Diamagnetism and the Landau bound combined

A particle in the plane has H = Π² + V, where Π = p − A and ħ = 2m = 1. The field curl A is B = 9r/2 + 8, and V = 2r. Enclose its lowest energy E₀ over all angular momenta.

Bounds are rounded outwards (lower ones down, upper ones up). Gaps and percentages come from the rounded numbers as printed.

As [Π₁, Π₂] = iB, Π² − B is a square. By the diamagnetic inequality also Π² ≥ div W − W² for any radial field W, with div W = W′ + W/r. Mixing them in shares θ and 1 − θ gives H ≥ U = V + θB + (1 − θ)(div W − W²).

θ = 1 has U = 13r/2 + 8, and so E₀ ≥ 8.

θ = 0 with W = 1 has
  U = 2r + (1/r − 1) = 2r − 1 + 1/r
  r(U − 9/5) = 2r² − 14r/5 + 1 = 2(r − 7/10)² + 1/50 ≥ 0
so E₀ ≥ 9/5 = 1.8.

θ = 9/10 with W = 2 has
  U = 2r + (9/10)(9r/2 + 8) + (1/10)(2/r − 4) = 121r/20 + 34/5 + 1/(5r)
  r(U − 9) = 121r²/20 − 11r/5 + 1/5 = (121/20)(r − 2/11)² ≥ 0
so E₀ ≥ 9.

Upper bound. Take A azimuthal, of size 3r²/2 + 4r. Radial states see the potential 9r⁴/4 + 12r³ + 16r² + 2r. The state ψ = e^(−a²r²/2) has ⟨rⁿ⁺²⟩/⟨rⁿ⟩ = (n + 2)/(2a²) and ⟨r⟩ = √π/(2a), and kinetic energy a². So ⟨H⟩ = a² + 9/(2a⁴) + 9√π/a³ + 16/a² + √π/a, which has a minimum near a = 2.34, and a = 7/3 gives E₀ ≤ 49/9 + 729/4802 + 243√π/343 + 144/49 + 3√π/7 < 10.5504.

So 9.0000 ≤ E₀ ≤ 10.5504, a gap of 16% of ⟨Π²⟩ (9.78). Numerically (uncertified) E₀ ≈ 10.54445. On the same scale the lower bounds 8.0000, 1.8000 and 9.0000 miss it by 26%, 89% and 16%, and the upper by 0.061%.